Magnetization curves of an Ising model on the checkerboard lattice, with J₁, J₂ and J₃

The infinite checkerboard lattice consists of the integer points (x, y) with x + y odd, with metric R² = x² + y². Only symmetries that also keep the grid of points with x and y both even count. Each site has a spin σ = ±1, and H = Σ J σᵢσⱼ, counting each pair once, with couplings labelled by symmetry class.

class | R² | example | pairs per site
1 | 2 | (1,0) to (0,1) | 2
2 | 4 | (−1,0) to (1,0) | 1
3 | 8 | (−1,0) to (1,2) | 2

Bound the least energy per site E₀ at each magnetization M from 0 to 1, for (J₁, J₂, J₃) = (2, 1, 1), (8, −4, 3), (8, 5, −4) and (6, −3, 1).

With spatial averages M = ⟨σ⟩ and C = ⟨σᵢσⱼ⟩, the energy per site is E = 2J₁C₁ + J₂C₂ + 2J₃C₃. An inequality that holds in every state of a small cluster can be averaged over all the cluster's symmetry images. That makes it a linear constraint on these moments in any configuration, periodic or not. Below, a, b, c, … are the values on a cluster's sites, in order, and brackets give the classes of their pairs. Coexisting domains of two structures attain the chord between their points (M, E). Kanamori's method proves a chord to be E₀ by writing E minus the chord as a sum of nonnegative terms.

For (2, 1, 1), E = 4C₁ + C₂ + 2C₃. A search of periodic cells suggests these structures, with moments (M, C₁, C₂, C₃):
I: σ = −1 only at (1,0), (0,1), (2,1), (1,2), with periods (4,0), (0,4) (8-site 2×2 cell); (0, 0, −1, −1); E = −3
II: σ = −1 only where y ≡ 0 mod 3 (6-site cell); (1/3, −1/3, 1/3, −1/3); E = −5/3
III: σ = −1 only where y ≡ 1 mod 4 (4-site cell); (1/2, 0, 0, 0); E = 0
IV: σ = +1 everywhere; (1, 1, 1, 1); E = 7

On the pair a (−1,0), b (1,2) [in class 3], L₁ = ⟨(1−a)(1−b)⟩ = 1 − 2M + C₃ ≥ 0.
On the straight row a (0,−1), b (1,0), c (2,1) [ab, bc in class 1; ac in 3], ⟨(a+b+c)²⟩ = 3 + 4C₁ + 2C₃ ≥ 1, as the sum is odd, so L₂ = 1 + 2C₁ + C₃ ≥ 0.
On the square a (0,−1), b (−1,0), c (1,0), d (0,1) [ab, ac, bd, cd in 1; ad, bc in 2], ⟨(a+b+c+d−1)²⟩ = 5 − 8M + 8C₁ + 4C₂ ≥ 1, so L₃ = 1 − 2M + 2C₁ + C₂ ≥ 0.
Chord I–II is exact, as E − (4M − 3) = L₁ + L₂ + L₃ ≥ 0.
On (1,0), (0,1) [in class 1], L₄ = ⟨(1−a)(1−b)⟩ = 1 − 2M + C₁ ≥ 0.
Chord II–III is exact, as E − (10M − 5) = 2L₁ + L₃ + 2L₄ ≥ 0.
On (−1,0), (1,0) [in class 2], L₅ = ⟨(1−a)(1−b)⟩ = 1 − 2M + C₂ ≥ 0.
Chord III–IV is exact, as E − (14M − 7) = 2L₁ + 4L₄ + L₅ ≥ 0.

So in a field, with energy E − hM, M = 0 for 0 < h < 4, M = 1/3 for 4 < h < 10, M = 1/2 for 10 < h < 14 and M = 1 for h > 14. A linear program at fixed M also bounds E₀, starting from the range that the one-site moment leaves each term alone (Fréchet's inequalities). The table gives its bound at the M of I, II and III as larger clusters are admitted, and the worst gap there, relative to the 3 by which I beats a random arrangement with the same M, which has E = 0.

M | 0 | 1/3 | 1/2 | gap
each term alone (Fréchet) | −7 | −7/3 | 0 | 133%
plus L on ≤ 3 sites | −3 | −7/3 | 0 | 22%
plus L on ≤ 4 sites | −3 | −5/3 | 0 | 0

For (8, −4, 3), E = 16C₁ − 4C₂ + 6C₃. The candidates are:
V: σ = −1 only where x ≡ 0 mod 2 (2-site cell); (0, −1, 1, 1); E = −14
II: M = 1/3, E = −26/3
VI: σ = −1 only where y ≡ 0 mod 4 (4-site cell); (1/2, 0, 1, 0); E = −4
IV: M = 1, E = 18

On a (−1,0), b (1,0), c (−2,1), d (0,1), e (1,2) [ac, ad, bd, de in 1; ab in 2; be, cd in a further class 2′, with R² = 4; ae in 3; bc, ce in a further class 4, with R² = 10], ⟨(2a−b+c+d+e−1)²⟩ = 9 − 8M + 8C₁ − 4C₂ + 4C₃ ≥ 1, so L₆ = 2 − 2M + 2C₁ − C₂ + C₃ ≥ 0.
Chord V–II is exact, as E − (16M − 14) = 2L₂ + 4L₄ + 4L₆ ≥ 0.
Chord II–VI is exact, as E − (28M − 18) = 2L₁ + 8L₄ + 4L₆ ≥ 0.
Chord VI–IV is exact, as E − (44M − 26) = 6L₁ + 16L₄ + 4(1 − C₂) ≥ 0.
So M = 0 for 0 < h < 16, M = 1/3 for 16 < h < 28, M = 1/2 for 28 < h < 44 and M = 1 for h > 44.

For (8, 5, −4), E = 16C₁ + 5C₂ − 8C₃. The candidates are:
V: M = 0, E = −19
VII: σ = −1 only at (0,1), with periods (2,2), (2,−2) (4-site √2×√2 cell); (1/2, 0, 0, 1); E = −8
IV: M = 1, E = 13

Chord V–VII is exact, as E − (22M − 19) = 5L₃ + 6L₄ + 8(1 − C₃) ≥ 0.
Chord VII–IV is exact, as E − (42M − 29) = 16L₄ + 5L₅ + 8(1 − C₃) ≥ 0.
So M = 0 for 0 < h < 22, M = 1/2 for 22 < h < 42 and M = 1 for h > 42. At M = 0 the linear program's bound, with Fréchet's inequalities always kept, drops from −19 to −29 without L₃. No other single L matters there.

For (6, −3, 1), E = 12C₁ − 3C₂ + 2C₃. The candidates are:
V: M = 0, E = −13
VI: M = 1/2, E = −3
IV: M = 1, E = 11

Chord V–VI is exact, as E − (20M − 13) = 8L₄ + 2L₆ + (1 − C₂) ≥ 0.
Chord VI–IV is exact, as E − (28M − 17) = 2L₁ + 12L₄ + 3(1 − C₂) ≥ 0.
So M = 0 for 0 < h < 20, M = 1/2 for 20 < h < 28 and M = 1 for h > 28.

The searches whose results were kept took under 0.01 s, with candidate clusters and inequalities already listed.